Power iteration with two-sided bounds for two electrons on a graph of five sites and five bonds

The bonds ⟨ij⟩ are 1–2, 2–3, 2–4, 3–4, 4–5. An up and a down electron hop with amplitude −t, and have energy U on the same site and V on bonded sites. Enclose the lowest eigenvalue E₀ for
  (a) t = 1; U = 8; V = 1
  (b) t = 3; U = 2; V = 2
  (c) t = 1; U = 3; V = 0

Bounds are rounded outwards (lower ones down, upper ones up). Percentages come from the rounded numbers as printed.

(a) Let ψ depend on the particles' sites, in the order named. No off-diagonal element is positive, so by Perron–Frobenius some ground state is nonnegative and has every symmetry. Up to the site permutation (1 5)(2 4), and exchanging the electrons, the amplitudes (with their weights) are ψ₁ on [1,1] (2), ψ₂ on [1,2] (4), ψ₃ on [1,3] (4), ψ₄ on [1,4] (4), ψ₅ on [1,5] (2), ψ₆ on [2,2] (2), ψ₇ on [2,3] (4), ψ₈ on [2,4] (2), ψ₉ on [3,3] (1). The weight w counts the configurations that share an amplitude. H is symmetric for the squared norm Σ wψ², and ⟨H⟩ = Σ wψ(Hψ)/Σ wψ². On the amplitudes, H acts as
  (Hψ)₁ = 8ψ₁ − 2ψ₂
  (Hψ)₂ = −ψ₁ + ψ₂ − ψ₃ − ψ₄ − ψ₆
  (Hψ)₃ = −ψ₂ − ψ₄ − ψ₇
  (Hψ)₄ = −ψ₂ − ψ₃ − ψ₅ − ψ₈
  (Hψ)₅ = −2ψ₄
  (Hψ)₆ = −2ψ₂ + 8ψ₆ − 2ψ₇ − 2ψ₈
  (Hψ)₇ = −ψ₃ − ψ₆ − ψ₈ − ψ₉
  (Hψ)₈ = −2ψ₄ − 2ψ₆ − 2ψ₇ + ψ₈
  (Hψ)₉ = −4ψ₇ + 8ψ₉

For any positive ψ, E₀ lies between the least and the greatest ratio Hψ/ψ (Collatz–Wielandt), taken entry by entry. A well-chosen constant minus H amplifies the ground state. Apply 7 − H repeatedly, removing common factors. Each row gives valid bounds, rounded outwards, with the first entry that sets each, and the best are kept:
ψ | Hψ | least ratio | greatest ratio
(1, 1, 1, 1, 1, 1, 1, 1, 1) | (6, −3, −3, −4, −2, 2, −4, −5, 4) | −5.0000 (ψ₈) | 6.0000 (ψ₁)
(1, 10, 10, 11, 9, 5, 11, 12, 3) | (−12, −17, −32, −41, −22, −26, −30, −42, −20) | −12.0000 (ψ₁) | −1.7000 (ψ₂)
(19, 87, 102, 118, 85, 61, 107, 126, 41) | (−22, −213, −312, −400, −236, −152, −330, −446, −100) | −3.5397 (ψ₈) | −1.1578 (ψ₁)
The last ψ has ⟨H⟩ = (−836 − 74124 − 127296 − 188800 − 40120 − 18544 − 141240 − 112392 − 4100)/(722 + 30276 + 41616 + 55696 + 14450 + 7442 + 45796 + 31752 + 1681) ≤ −3.0835.

Hence −3.5397 ≤ E₀ ≤ −3.0835, a gap of 15% of the trial energy's depth below the best unsymmetrized configuration (at 0). Numerically (uncertified) E₀ ≈ −3.1156, so the lower bound has 93% of the slack.

(b) Now
  (Hψ)₁ = 2ψ₁ − 6ψ₂
  (Hψ)₂ = −3ψ₁ + 2ψ₂ − 3ψ₃ − 3ψ₄ − 3ψ₆
  (Hψ)₃ = −3ψ₂ − 3ψ₄ − 3ψ₇
  (Hψ)₄ = −3ψ₂ − 3ψ₃ − 3ψ₅ − 3ψ₈
  (Hψ)₅ = −6ψ₄
  (Hψ)₆ = −6ψ₂ + 2ψ₆ − 6ψ₇ − 6ψ₈
  (Hψ)₇ = −3ψ₃ − 3ψ₆ − ψ₇ − 3ψ₈ − 3ψ₉
  (Hψ)₈ = −6ψ₄ − 6ψ₆ − 6ψ₇ + 2ψ₈
  (Hψ)₉ = −12ψ₇ + 2ψ₉

Apply 10 − H repeatedly:
ψ | Hψ | least ratio | greatest ratio
(1, 1, 1, 1, 1, 1, 1, 1, 1) | (−4, −10, −9, −12, −6, −16, −13, −16, −10) | −16.0000 (ψ₆) | −4.0000 (ψ₁)
(14, 20, 19, 22, 16, 26, 23, 26, 20) | (−92, −203, −195, −243, −132, −362, −296, −374, −236) | −14.3847 (ψ₈) | −6.5714 (ψ₁)
(232, 403, 385, 463, 292, 622, 526, 634, 436) | (−1954, −4300, −4176, −5142, −2778, −8134, −6757, −8398, −5440) | −13.2461 (ψ₈) | −8.4224 (ψ₁)
The last ψ has ⟨H⟩ = −62770560/5252668 ≤ −11.9502.

Hence −13.2461 ≤ E₀ ≤ −11.9502, a gap of 11% of the trial energy's depth below the best unsymmetrized configuration (at 0). Numerically E₀ ≈ −12.1596, so the lower bound has 84% of the slack.

(c) Now
  (Hψ)₁ = 3ψ₁ − 2ψ₂
  (Hψ)₂ = −ψ₁ − ψ₃ − ψ₄ − ψ₆
  (Hψ)₃ = −ψ₂ − ψ₄ − ψ₇
  (Hψ)₄ = −ψ₂ − ψ₃ − ψ₅ − ψ₈
  (Hψ)₅ = −2ψ₄
  (Hψ)₆ = −2ψ₂ + 3ψ₆ − 2ψ₇ − 2ψ₈
  (Hψ)₇ = −ψ₃ − ψ₆ − ψ₇ − ψ₈ − ψ₉
  (Hψ)₈ = −2ψ₄ − 2ψ₆ − 2ψ₇
  (Hψ)₉ = −4ψ₇ + 3ψ₉

Apply 4 − H repeatedly:
ψ | Hψ | least ratio | greatest ratio
(1, 1, 1, 1, 1, 1, 1, 1, 1) | (1, −4, −3, −4, −2, −3, −5, −6, −1) | −6.0000 (ψ₈) | 1.0000 (ψ₁)
(3, 8, 7, 8, 6, 7, 9, 10, 5) | (−7, −25, −25, −31, −16, −33, −38, −48, −21) | −4.8000 (ψ₈) | −2.3333 (ψ₁)
(19, 57, 53, 63, 40, 61, 74, 88, 41) | (−57, −196, −194, −238, −126, −255, −317, −396, −173) | −4.5000 (ψ₈) | −3.0000 (ψ₁)
(133, 424, 406, 490, 286, 499, 613, 748, 337) | (−449, −1528, −1527, −1864, −980, −2073, −2603, −3204, −1441) | −4.2835 (ψ₈) | −3.3759 (ψ₁)
The last ψ has ⟨H⟩ = −23134981/5771473 ≤ −4.0085.

Hence −4.2835 ≤ E₀ ≤ −4.0085, a gap of 6.9% of the trial energy's depth below the best unsymmetrized configuration (at 0). Numerically E₀ ≈ −4.0434, so the lower bound has 87% of the slack.